Raising a lower bound one three-body moment at a time: the out-of-plane π electrons of the molecule B=C=C=NB with its B5–H7 and B5–H8 bonds stretched to 1.40 Å

The molecule C₂H₃B₂N (SMILES B=C=C=NB, with its heavy atoms numbered from the left), with its B5–H7 and B5–H8 bonds stretched from 1.17 to 1.40 Å. Bond lengths in Å: B1–C2 1.36; C2–C3 1.28; C3–N 1.20. We keep 4 electrons in 5 localized RHF/6-31G* orbitals, and freeze the other 28. Filled in the mean field: 1 = π(C3–N), 2 = π(B1–C2–C3). Empty: 3 = p(B5), 4 = π*(B1–C2), 5 = π*(C2–C3–N).

Let a_p and b_p remove an up and a down electron from orbital p, and E_pq = a_p†a_q + b_p†b_q. Then H = Σ h_pq E_pq + ½ Σ (pq|rs) (E_pq E_rs − δ_qr E_ps) is defined by these rounded integrals, with h_pq = h_qp and (pq|rs) = (qp|rs) = (rs|pq). Any others are set to zero. That can drop small repulsion integrals, apart from their mean field, which we add to h. With that and the rounding, this H is only a model of the active space. Energies are in millihartree.
h11 = −1522, h22 = −1306, h33 = −755, h44 = −731, h55 = −1071, h12 = −118, h13 = 144, h14 = −39, h15 = −3, h23 = −11, h24 = 142, h25 = 77, h34 = 10, h35 = −55, h45 = −120
(11|11) = 538, (11|22) = 241, (11|33) = 342, (11|44) = 166, (11|55) = 401, (22|22) = 432, (22|33) = 157, (22|44) = 339, (22|55) = 397, (33|33) = 457, (33|44) = 118, (33|55) = 230, (44|44) = 442, (44|55) = 257, (55|55) = 510
(12|12) = 14, (13|13) = 53, (14|14) = 10, (15|15) = 81, (23|23) = 7, (24|24) = 67, (25|25) = 89, (34|34) = 2, (35|35) = 13, (45|45) = 21
(11|12) = 21, (11|13) = −83, (11|14) = 44, (11|15) = 88, (11|23) = −13, (11|24) = −39, (11|25) = −67, (11|34) = −16, (11|35) = −45, (11|45) = 35, (22|12) = 8, (22|13) = −32, (22|14) = −8, (22|15) = −57, (22|23) = 29, (22|24) = −63, (22|25) = 42, (22|34) = −12, (22|35) = 23, (22|45) = −35, (33|12) = −3, (33|13) = 37, (33|14) = 28, (33|15) = 58, (33|23) = −30, (33|24) = −21, (33|25) = −28, (33|35) = −22, (33|45) = 17, (44|12) = −15, (44|13) = −20, (44|14) = −27, (44|15) = −29, (44|23) = 27, (44|24) = 43, (44|25) = 58, (44|35) = 16, (44|45) = −27, (55|12) = 38, (55|13) = −68, (55|14) = 13, (55|15) = −37, (55|23) = 10, (55|24) = −81, (55|25) = −51, (55|34) = −17, (55|45) = 2
(12|13) = −8, (12|15) = −16, (12|23) = −3, (12|24) = −10, (12|25) = −28, (12|45) = 8, (13|14) = −8, (13|15) = −19, (13|23) = −7, (13|24) = 7, (13|25) = 12, (13|34) = 8, (13|35) = 14, (13|45) = −7, (14|15) = 20, (14|23) = −3, (14|24) = −11, (14|25) = −4, (14|34) = −3, (14|35) = −8, (14|45) = 3, (15|23) = −7, (15|24) = 13, (15|25) = 7, (15|34) = −3, (15|35) = −29, (15|45) = 11, (23|24) = −4, (23|25) = 16, (23|34) = −2, (23|35) = 4, (23|45) = −8, (24|25) = −4, (24|34) = 9, (24|35) = −5, (24|45) = 14, (25|34) = −2, (25|35) = 10, (25|45) = −37, (34|35) = 2, (34|45) = 2, (35|45) = −9

E₀ is the lowest energy of this finite-basis H for N↑ = 2 up and N↓ = 2 down electrons. Write u_p = a_p†a_p and d_p = b_p†b_p for the occupations. ⟨H⟩ is linear in the moments, the expectation values of normal-ordered products, which make up the reduced density matrices (RDMs). As H is real, we can take the state to be real, so that a product and its adjoint have the same moment. We also average every state over exchanging up and down, so that ⟨d1⟩ = ⟨u1⟩ and so on. Minimizing ⟨H⟩ over all values of the moments that meet a chosen set of necessary conditions is a semidefinite program, and gives a lower bound (the variational 2-RDM method, or bootstrap).

The N-representability conditions that we impose are:
- Sum rules: ⟨(N↑ − 2)X⟩ = ⟨(N↓ − 2)X⟩ = 0, where X is 1, a_p†a_q or b_p†b_q.
- Products of occupations have the moments of some probability distribution over determinants. Any other moment has the box bounds ±0.5.
- The square O†O has ⟨O†O⟩ ≥ 0 for every real combination O of the operators in a chosen basis, so that their moment matrix ⟨A†B⟩ is positive semidefinite. It has a block for each way of changing N↑ and N↓, up to exchanging them: a†a (with b†b and 1), a†b, aa, ba, a†a†, a†b†, a and a†. Complete blocks give the P (pair), Q (hole pair) and G (particle–hole) conditions.

This H is small enough to diagonalize, so we do that first. To make a trial state, we take the main kets of the exact lowest state, and optimize and round their amplitudes. This trial state, which we don't normalize, gives an upper bound. In its kets, pq creates the singlet pair a_p†b_q† + a_q†b_p†, and pp creates a_p†b_p†.
ψ = 500|11 22⟩ − 46|11 55⟩ − 41|11 44⟩ − 31|22 55⟩ − 24|22 33⟩ − 16|11 35⟩ − 13|22 45⟩ − 11|12 44⟩ − 9|11 25⟩ + 9|22 35⟩ − 8|12 33⟩ + 8|13 22⟩ − 7|11 23⟩ − 7|11 45⟩ − 7|22 44⟩ − 6|11 33⟩ − 6|13 24⟩ − 5|13 25⟩ − 5|14 22⟩ + 5|15 23⟩ + 5|22 34⟩ + 4|11 24⟩ − 4|13 55⟩ + 4|14 25⟩ − 4|15 24⟩ + 4|33 55⟩ + 4|44 55⟩ − 3|24 55⟩ + 2|15 44⟩
Its energy is U ≈ −3777.248, and its correlation energy, counted from its first ket, is 27. The orbitals hold 1.98, 1.96, 0.01, 0.02 and 0.03 electrons. By the gap we mean U minus the lower bound, and by a gain or loss a rise or fall of the lower bound.

Let T be a product that moves one or two electrons, and let Π project on a pattern of occupations of some spin orbitals that T leaves alone, its spectators. The Cauchy–Schwarz inequality gives |⟨ΠT⟩| ≤ √(⟨ΠT†T⟩⟨ΠTT†⟩), which is the condition from a 2×2 moment matrix. For T = a1†a2, say, T†T = u2(1 − u1) and TT† = u1(1 − u2). So the right side has the probabilities of the determinants that ΠT acts on and leads to, and our distribution gives both. With one spectator for a T that moves two electrons, or two for a T that moves one, the left sides for all the patterns share a single new three-body moment z: the average of T times the spectators' occupations. Each confines z to an interval, and if the intervals don't meet, the minimizer is ruled out.

We start with these operators in the basis:
Complete blocks: a†a, a†b, aa, ba, a†a†, a†b†
The bound is then −3780.73.

At each step we add one three-body moment with its inequalities. A candidate's conflict is the highest lower end of its intervals minus the lowest upper end, which is never positive in a true state. We work it out for every new moment whose patterns can all occur. Where it is positive, we shortlist the moments with the largest conflicts, the best by a cheap score that uses ψ, and a few at random. We try each candidate by solving again, and keep the best. Those that we show or work through are picked afterwards: the winner, and a random sample of the others. Choices are made before rounding, and ties or very near ties are broken arbitrarily. Gains, losses and computed bounds follow from the rounded gaps, so a very small gain or loss shows as zero. Moments, matrix entries, weights and other diagnostics are each rounded from unrounded values, so they can disagree in the last digits, or show as zero when small. Numbers are computed in floating point unless they are called proved. Proved bounds are rounded outwards, and the windows between them come from the printed numbers, as do percentages. By the minimizer we mean the optimal moments, taken near their analytic centre if they aren't unique.

Step 1. The gap is 3.48. We try 15 candidates, and show 8.
The off-diagonal moments that lower the minimizer's energy most, relative to ψ, are ⟨d1a1†a5⟩ = −0.009 (−0.001 in ψ; coefficient 352 in ⟨H⟩, counting every term with this moment), ⟨a1†b1†b5a5⟩ = −0.071 (−0.061 in ψ; coefficient 162 in ⟨H⟩), ⟨a1†b1†b3a3⟩ = −0.059 (−0.047 in ψ; coefficient 106 in ⟨H⟩) and ⟨a2†b2†b5a5⟩ = −0.095 (−0.090 in ψ; coefficient 178 in ⟨H⟩).
The minimizer's likeliest determinants, leaving out mirror images, have these probabilities (and in ψ): u1u2d1d2 0.97 (0.97), u1u4d1d4 0.0069 (0.0065), u1u5d1d5 0.0059 (0.0082), u2u3d2d3 0.0019 (0.0022), u3u5d3d5 0.0017 (0.0001), u2u5d3d5 0.0015 (0.0000), u2u5d2d5 0.0012 (0.0037).
(a) Take T = a3†a5 and z = ⟨u1d5T⟩. The minimizer has ⟨T⟩ = 0.00231 (0.0016 in ψ; coefficient −220 in ⟨H⟩), ⟨u1T⟩ = 0.00351 (0.00331 in ψ; coefficient −104 in ⟨H⟩) and ⟨d5T⟩ = 0.00202 (0.00177 in ψ; coefficient 0 in ⟨H⟩).
For u1 = 1 and d5 = 1, |z| ≤ √(0.00671 × 0.000473) = 0.00178.
For u1 = 1 and d5 = 0, |⟨u1T⟩ − z| ≤ √(0.001051 × 0.00144) = 0.00123, so 0.00228 ≤ z ≤ 0.00474.
For u1 = 0 and d5 = 1, |⟨d5T⟩ − z| ≤ √(0.00420 × 0.000911) = 0.00196, so 0.00006 ≤ z ≤ 0.00398.
For u1 = 0 and d5 = 0, |⟨T⟩ − ⟨u1T⟩ − ⟨d5T⟩ + z| ≤ √(0.001282 × 0.00297) = 0.00195, so 0.00127 ≤ z ≤ 0.00517.
The conflict is 0.00050, and adding z gains 0.00.
(b) Take T = a1†b2†b3a3 and z = ⟨d1T⟩. The minimizer has ⟨T⟩ = 0.0200 (0.015 in ψ; coefficient −28 in ⟨H⟩).
For d1 = 1, |z| ≤ √(0.000189 × 0.966) = 0.0135.
For d1 = 0, |⟨T⟩ − z| ≤ √(0.0019 × 0.00063) = 0.0011, so 0.0189 ≤ z ≤ 0.0211.
The conflict is 0.0054, and adding z gains 0.00.
Other candidates:
T | spectators | conflict | gain
a1†b1†b3a3 | u2 | 0.010 | 0.00
a1†b1†b3a3 | u5 | 0.010 | 0.00
a1†b1†b5a5 | u3 | 0.0077 | 0.00
a1†b2†b4a4 | d1 | 0.0087 | 0.00
a2†b2†b5a5 | u1 | 0.012 | 0.07
a2†b2†b5a5 | u3 | 0.0070 | 0.00
We keep T = a2†b2†b5a5 with spectator u1.

Step 2. The gap is 3.41. We try 15 candidates, and show 7.
(a) Take T = a1†b2†b4a4 and z = ⟨d5T⟩. The minimizer has ⟨T⟩ = 0.024 (0.0214 in ψ; coefficient −44 in ⟨H⟩).
For d5 = 1, |z| ≤ √(0.00064 × 0.00024) = 0.000.
For d5 = 0, |⟨T⟩ − z| ≤ √(0.0000078 × 0.97) = 0.003, so 0.021 ≤ z ≤ 0.027.
The conflict is 0.021, and adding z gains 0.00.
(b) Take T = a2†b4†b2a5 and z = ⟨u3T⟩. The minimizer has ⟨T⟩ = 0.00086 (0.00055 in ψ; coefficient −16 in ⟨H⟩).
For u3 = 1, |z| ≤ √(0.00111 × 0.000109) = 0.00035.
For u3 = 0, |⟨T⟩ − z| ≤ √(0.000102 × 0.00051) = 0.00023, so 0.00063 ≤ z ≤ 0.00109.
The conflict is 0.00028, and adding z gains 0.00.
Other candidates:
T | spectators | conflict | gain
a2†a5 | u1, d5 | 0.017 | 0.04
a1†b1†b5a5 | u2 | 0.018 | 0.26
a1†b1†b5a5 | u3 | 0.015 | 0.05
a1†b2†b4a4 | d1 | 0.020 | 0.00
a2†b2†b5a3 | u5 | 0.039 | 0.06
We keep T = a1†b1†b5a5 with spectator u2.

Step 3. The gap is 3.15. We try 15 candidates, and show 9.
Off the diagonal, the energy is lowered most by ⟨d1a1†a5⟩ = −0.010 (−0.001 in ψ; coefficient 352 in ⟨H⟩), ⟨a1†b1†b3a3⟩ = −0.057 (−0.047 in ψ; coefficient 106 in ⟨H⟩), ⟨a1†b1†b5a5⟩ = −0.067 (−0.061 in ψ; coefficient 162 in ⟨H⟩) and ⟨d1a1†a4⟩ = −0.014 (−0.010 in ψ; coefficient 176 in ⟨H⟩).
Take T = a1†a2†a4a3 and z = ⟨d5T⟩. The minimizer has ⟨T⟩ = −0.022 (−0.012 in ψ; coefficient 40 in ⟨H⟩).
For d5 = 1, |z| ≤ √(0.00094 × 0) = 0.000.
For d5 = 0, |⟨T⟩ − z| ≤ √(0 × 0.97) = 0.000, so −0.022 ≤ z ≤ −0.022.
The conflict is 0.022, and adding z gains 0.06.
Other candidates:
T | spectators | conflict | gain
a2†a5 | u1, d2 | 0.018 | 0.01
a2†a5 | u1, d5 | 0.0086 | 0.01
a1†a2†a5a4 | d2 | 0.017 | 0.01
a1†b1†b5a4 | d2 | 0.019 | 0.04
a1†b2†b4a4 | u2 | 0.023 | 0.01
a2†b2†b5a3 | u1 | 0.030 | 0.05
a2†b2†b5a3 | d1 | 0.026 | 0.05
a3†b3†b5a4 | d1 | 0.00076 | 0.03
We keep T = a1†a2†a4a3 with spectator d5.

Step 4. The gap is 3.09. We try 15 candidates, and show 9.
The minimizer's likeliest determinants, leaving out mirror images, have these probabilities (and in ψ): u1u2d1d2 0.96 (0.97), u1u5d1d5 0.0086 (0.0082), u1u4d1d4 0.0058 (0.0065), u2u5d2d5 0.0041 (0.0037), u3u5d3d5 0.0017 (0.0001), u1u2d1d3 0.0017 (0.0002), u1u2d1d4 0.0013 (0.0001).
(a) Take T = a2†a5 and z = ⟨u3d2T⟩. The minimizer has ⟨T⟩ = −0.0171 (−0.0162 in ψ; coefficient 308 in ⟨H⟩), ⟨d2T⟩ = −0.0208 (−0.0183 in ψ; coefficient 168 in ⟨H⟩) and ⟨u3T⟩ = −0.0007 (−0.0002 in ψ; coefficient −128 in ⟨H⟩).
For u3 = 1 and d2 = 1, |z| ≤ √(0.00141 × 0.0025) = 0.0019.
For u3 = 1 and d2 = 0, |⟨u3T⟩ − z| ≤ √(0.0017 × 0.00090) = 0.0012, so −0.0019 ≤ z ≤ 0.0005.
For u3 = 0 and d2 = 1, |⟨d2T⟩ − z| ≤ √(0.0000856 × 0.96) = 0.0091, so −0.0299 ≤ z ≤ −0.0117.
For u3 = 0 and d2 = 0, |⟨T⟩ − ⟨d2T⟩ − ⟨u3T⟩ + z| ≤ √(0.0102 × 0.00394) = 0.0063, so −0.0107 ≤ z ≤ 0.0019.
The conflict is 0.0098, and adding z gains 0.00.
(b) Take T = a1†b2†b3a3 and z = ⟨d1T⟩. The minimizer has ⟨T⟩ = 0.021 (0.015 in ψ; coefficient −28 in ⟨H⟩).
For d1 = 1, |z| ≤ √(0 × 0.96) = 0.000.
For d1 = 0, |⟨T⟩ − z| ≤ √(0.0026 × 0.00026) = 0.001, so 0.020 ≤ z ≤ 0.022.
The conflict is 0.020, and adding z gains 0.01.
Other candidates:
T | spectators | conflict | gain
a1†a2 | u3, d3 | 0.0013 | 0.01
a2†a5 | u1, d2 | 0.0095 | 0.00
a2†a5 | d1, d2 | 0.018 | 0.05
a1†b2†b3a3 | d5 | 0.021 | 0.01
a1†b2†b4a4 | u2 | 0.023 | 0.01
a2†b2†b5a3 | d1 | 0.020 | 0.04
a1†b3†b5a2 | u5 | 0.00050 | 0.00
We keep T = a2†a5 with spectators d1 and d2.

Step 5. The gap is 3.04. We try 14 candidates, and show 7.
(a) Take T = a1†a2†a5a4 and z = ⟨d4T⟩. The minimizer has ⟨T⟩ = 0.0198 (0.016 in ψ; coefficient −68 in ⟨H⟩).
For d4 = 1, |z| ≤ √(0.00129 × 0.0021) = 0.0016.
For d4 = 0, |⟨T⟩ − z| ≤ √(0.0000609 × 0.96) = 0.0076, so 0.0122 ≤ z ≤ 0.0274.
The conflict is 0.0106, and adding z gains 0.00.
(b) Take T = a1†b2†b3a3 and z = ⟨d1T⟩. The minimizer has ⟨T⟩ = 0.0205 (0.015 in ψ; coefficient −28 in ⟨H⟩).
For d1 = 1, |z| ≤ √(0.0000136 × 0.96) = 0.0036.
For d1 = 0, |⟨T⟩ − z| ≤ √(0.0024 × 0.00048) = 0.0011, so 0.0194 ≤ z ≤ 0.0216.
The conflict is 0.0158, and adding z gains 0.00.
Other candidates:
T | spectators | conflict | gain
a1†a2 | u4, d3 | 0.0011 | 0.01
a1†a2†a5a4 | d2 | 0.018 | 0.00
a1†b1†b5a4 | u2 | 0.010 | 0.00
a1†b1†b5a4 | d2 | 0.030 | 0.02
a2†b2†b5a3 | d1 | 0.025 | 0.04
We keep T = a2†b2†b5a3 with spectator d1.

Step 6. The gap is 3.00. We try 15 candidates, and show 7.
Take T = a1†b1†b3a3 and z = ⟨u5T⟩. The minimizer has ⟨T⟩ = −0.05724 (−0.047 in ψ; coefficient 106 in ⟨H⟩).
For u5 = 1, |z| ≤ √(0.001712 × 0.00764) = 0.00362.
For u5 = 0, |⟨T⟩ − z| ≤ √(0.002765 × 0.9710) = 0.05182, so −0.10906 ≤ z ≤ −0.00542.
The conflict is 0.00180, and adding z gains 0.00.
Other candidates:
T | spectators | conflict | gain
a2†a5 | u1, d2 | 0.016 | 0.00
a1†b1†b5a3 | d2 | 0.015 | 0.00
a1†b1†b5a4 | d2 | 0.031 | 0.03
a1†b2†b3a3 | d5 | 0.014 | 0.00
a1†b2†b4a3 | d1 | 0.014 | 0.00
a1†b5†b2a5 | d4 | 0.0010 | 0.03
We keep T = a1†b5†b2a5 with spectator d4.

Step 7. The gap is 2.967. We try 14 candidates, and show 7.
The minimizer's likeliest determinants, leaving out mirror images, have these probabilities (and in ψ): u1u2d1d2 0.96 (0.97), u1u5d1d5 0.0080 (0.0082), u1u4d1d4 0.0058 (0.0065), u2u5d2d5 0.0042 (0.0037), u2u3d2d3 0.0020 (0.0022), u1u2d1d4 0.0016 (0.0001), u3u5d3d5 0.0012 (0.0001).
(a) Take T = a2†a5 and z = ⟨u1d2T⟩. The minimizer has ⟨T⟩ = −0.0173 (−0.0162 in ψ; coefficient 308 in ⟨H⟩), ⟨u1T⟩ = −0.0160 (−0.0156 in ψ; coefficient −204 in ⟨H⟩) and ⟨d2T⟩ = −0.0211 (−0.0183 in ψ; coefficient 168 in ⟨H⟩).
For u1 = 1 and d2 = 1, |z| ≤ √(0 × 0.96) = 0.0000.
For u1 = 1 and d2 = 0, |⟨u1T⟩ − z| ≤ √(0.0093 × 0.00305) = 0.0053, so −0.0213 ≤ z ≤ −0.0107.
For u1 = 0 and d2 = 1, |⟨d2T⟩ − z| ≤ √(0.00168 × 0.0029) = 0.0022, so −0.0233 ≤ z ≤ −0.0189.
For u1 = 0 and d2 = 0, |⟨T⟩ − ⟨u1T⟩ − ⟨d2T⟩ + z| ≤ √(0.0026 × 0.00201) = 0.0023, so −0.0221 ≤ z ≤ −0.0175.
The conflict is 0.0189, and adding z gains 0.038.
(b) Take T = a1†b3†b4a2 and z = ⟨d1T⟩. The minimizer has ⟨T⟩ = −0.00087 (−0.00091 in ψ; coefficient 0 in ⟨H⟩).
For d1 = 1, |z| ≤ √(0.000043 × 0.00052) = 0.00015.
For d1 = 0, |⟨T⟩ − z| ≤ √(0.000386 × 0.00051) = 0.00044, so −0.00131 ≤ z ≤ −0.00043.
The conflict is 0.00028, and adding z gains 0.001.
Other candidates:
T | spectators | conflict | gain
a1†a2†a5a4 | d4 | 0.018 | 0.002
a1†b2†b3a5 | d1 | 0.010 | 0.001
a1†b2†b4a3 | u2 | 0.013 | 0.002
a1†b2†b4a3 | d3 | 0.014 | 0.001
a2†b2†b5a3 | u5 | 0.0091 | 0.007
We keep T = a2†a5 with spectators u1 and d2.

Step 8. The gap is 2.929. We try 14 candidates, and show 10.
(a) Take T = a1†b1†b5a4 and z = ⟨d2T⟩. The minimizer has ⟨T⟩ = −0.0319 (−0.025 in ψ; coefficient 80 in ⟨H⟩).
For d2 = 1, |z| ≤ √(0.000291 × 0.963) = 0.0167.
For d2 = 0, |⟨T⟩ − z| ≤ √(0.00084 × 0.0032) = 0.0016, so −0.0335 ≤ z ≤ −0.0303.
The conflict is 0.0136, and adding z gains 0.028.
(b) Take T = a1†b2†b4a3 and z = ⟨u4T⟩. The minimizer has ⟨T⟩ = −0.0139 (−0.0116 in ψ; coefficient 28 in ⟨H⟩).
For u4 = 1, |z| ≤ √(0.00015 × 0.0013) = 0.0004.
For u4 = 0, |⟨T⟩ − z| ≤ √(0 × 0.96) = 0.0000, so −0.0139 ≤ z ≤ −0.0139.
The conflict is 0.0135, and adding z gains 0.002.
Other candidates:
T | spectators | conflict | gain
a1†a2†a5a4 | d4 | 0.0082 | 0.002
a1†b1†b5a4 | d3 | 0.010 | 0.009
a1†b2†b4a3 | u2 | 0.013 | 0.002
a1†b2†b4a3 | d3 | 0.0045 | 0.000
a1†b2†b5a5 | u3 | 0.0092 | 0.000
a2†b2†b5a3 | u1 | 0.012 | 0.015
a2†b2†b5a3 | u5 | 0.010 | 0.010
a2†b4†b5a4 | u3 | 0.00022 | 0.000
We keep T = a1†b1†b5a4 with spectator d2.

With 8 three-body moments, the bound is −3780.149 and the gap is 2.901. We stop here, because our limited search finds no candidate that gains much, though a wider one might. This is what each of the earlier moments is now worth:
T | spectators | gain when added | loss if removed now
a2†b2†b5a5 | u1 | 0.07 | 0.48
a1†b1†b5a5 | u2 | 0.26 | 0.42
a1†a2†a4a3 | d5 | 0.06 | 0.020
a2†a5 | d1, d2 | 0.05 | 0.005
a2†b2†b5a3 | d1 | 0.04 | 0.050
a1†b5†b2a5 | d4 | 0.03 | 0.053
a2†a5 | u1, d2 | 0.038 | 0.041
For comparison, complete P, Q and G conditions with our distribution over determinants but none of these inequalities would leave a gap of 3.48. Adding the T1 and T2 conditions as well, ⟨O†O + OO†⟩ ≥ 0 for every cubic O, would leave 0.373.

The sum-of-squares certificate for the conditions that we chose, rounded to rational numbers and verified in exact arithmetic, proves E₀ ≥ −3780.150.

With the trial state, we have proved −3780.150 ≤ E₀ ≤ −3777.248, a window of 2.902, or 11% of ψ's correlation energy. Our earlier diagonalization gave E₀ ≈ −3777.617, so the lower bound is off by 2.533 and the upper by 0.369.